A wire network of seven cells at flux 1/6 per square

· · 1 ·
· 2 3 4
5 6 7 ·

Equal digits mark the unit squares of one cell, and thin wires follow the cells' outlines. With f = 1/6 flux quanta per square, bound the lowest eigenvalue λ of (−i d/ds − a)², where a is the vector potential along a wire and junctions are Kirchhoff. In a superconductor, λ sets the Little–Parks shift of Tc.

Bounds are rounded outwards (lower ones down, upper ones up). Percentages come from the printed bounds.

From the picture's lower left corner, the junctions are at A(2, 2), B(3, 2), C(1, 1), D(2, 1), E(3, 1), F(1, 0), G(2, 0). A ring of length P whose flux is δ from an integer costs at least (2πδ/P)². Share out each wire's kinetic energy among rings:

cells enclosed | wires | P | flux | level | share | share×level ≥
1 | AB AB′ | 4 | 1/6 | π²/144 | 1/2 | 0.034
4 | BE BE′ | 4 | 1/6 | π²/144 | 1/2 | 0.034
5 | CF CF′ | 4 | 1/6 | π²/144 | 1/2 | 0.034
5, 6 | CD CF′ DG FG | 6 | 1/3 | π²/81 | 1/4 | 0.030
6, 7 | CD CF DE EG FG | 6 | 1/3 | π²/81 | 1/4 | 0.030
1, 2, 3 | AB′ AC BE CD DE | 8 | 1/2 | π²/64 | 1/4 | 0.038
1, 3, 4 | AB′ AD BE′ DE | 8 | 1/2 | π²/64 | 1/4 | 0.038
2, 3, 7 | AB AC BE CD DG EG | 8 | 1/2 | π²/64 | 1/4 | 0.038
2, 5, 6 | AC AD CF′ DG FG | 8 | 1/2 | π²/64 | 1/4 | 0.038
2, 6, 7 | AC AD CF DE EG FG | 8 | 1/2 | π²/64 | 1/4 | 0.038
3, 4, 7 | AB AD BE′ DG EG | 8 | 1/2 | π²/64 | 1/4 | 0.038

No wire's shares may exceed 1 in all, and each wire collects share×level from every ring through it. The phase θ is for later.

wire | cells beside it | ℓ | θ = 2πf∫x dy | share used | cost per probability
AB | 1, 3 | 1 | 0 | 1 | 0.034 + 0.038 + 0.038 = 0.110
AB′ | 1 | 3 | −π/3 | 1 | 0.034 + 0.038 + 0.038 = 0.110
AC | 2 | 2 | −π/3 | 1 | 0.038 + 0.038 + 0.038 + 0.038 = 0.152
AD | 2, 3 | 1 | −2π/3 | 1 | 0.038 + 0.038 + 0.038 + 0.038 = 0.152
BE | 3, 4 | 1 | −π | 1 | 0.034 + 0.038 + 0.038 = 0.110
BE′ | 4 | 3 | −4π/3 | 1 | 0.034 + 0.038 + 0.038 = 0.110
CD | 2, 6 | 1 | 0 | 1 | 0.030 + 0.030 + 0.038 + 0.038 = 0.136
CF | 5, 6 | 1 | −π/3 | 1 | 0.034 + 0.030 + 0.038 = 0.102
CF′ | 5 | 3 | 0 | 1 | 0.034 + 0.030 + 0.038 = 0.102
DE | 3, 7 | 1 | 0 | 1 | 0.030 + 0.038 + 0.038 + 0.038 = 0.144
DG | 6, 7 | 1 | −2π/3 | 1 | 0.030 + 0.038 + 0.038 + 0.038 = 0.144
EG | 7 | 2 | −π | 1 | 0.030 + 0.038 + 0.038 + 0.038 = 0.144
FG | 6 | 1 | 0 | 1 | 0.030 + 0.030 + 0.038 + 0.038 = 0.136

The cheapest wire bounds the whole, so λ ≥ 0.102, set by CF and CF′. From above, London's trial state has constant modulus. If its phase winds (0, 0, 0, 0, 0, 0, 0) times around the cells, its loop currents 2πj obey Kirchhoff's equations, with lengths as resistances and winding − flux as the source:

4j₁ − j₃ = −1/6
4j₂ − j₃ − j₆ = −1/6
−j₁ − j₂ + 4j₃ − j₄ − j₇ = −1/6
−j₃ + 4j₄ = −1/6
4j₅ − j₆ = −1/6
−j₂ − j₅ + 4j₆ − j₇ = −1/6
−j₃ − j₆ + 4j₇ = −1/6

Thus j ≈ (−0.0740, −0.1014, −0.1294, −0.0740, −0.0691, −0.1096, −0.1014), and Σj×(right side) ≈ 0.1098. Times 4π², over the total length 21, this gives λ ≤ 0.2065. The windings (0, 0, 1, 0, 0, 0, 0) give the next-lowest value, 0.3632.

Solving on each wire gives an exact count. The levels below k² number Σ⌊kℓ/π⌋ plus the negative pivots of the Hermitian matrix with diagonal Σ cot kℓ and off-diagonals −Σexp(iθ)/sin kℓ.

Here every kℓ is below π, so only the pivots count.

k | pivots, A to G | count
0.4451 | 5.24, 2.99, 4.75, 5.03, 0.965, 1.04, 0.0050 | 0
0.4452 | 5.24, 2.98, 4.75, 5.03, 0.962, 1.03, −0.0029 | 1

The count gives 0.198114 ≤ λ ≤ 0.198204. The rings reach 51% of that upper bound, and London's exceeds it by 4.2%.

The three methods at this and other fields:

flux f | rings' bound, best shares | λ | London's bound | windings
1/12 | 0.0350 | 0.0512 to 0.0513 | 0.0517 | (0, 0, 0, 0, 0, 0, 0)
1/6 | 0.108 | 0.198114 to 0.198204 | 0.207 | (0, 0, 0, 0, 0, 0, 0)
1/4 | 0.160 | 0.292 to 0.293 | 0.378 | (0, 0, 1, 0, 0, 0, 0)
1/3 | 0.159 | 0.371 to 0.372 | 0.464 | (0, 0, 1, 0, 0, 1, 0)
5/12 | 0.248 | 0.435 to 0.436 | 0.479 | (0, 0, 1, 0, 0, 1, 0)
1/2 | 0.357 | 0.532 to 0.533 | 0.597 | (0, 0, 1, 0, 0, 1, 0)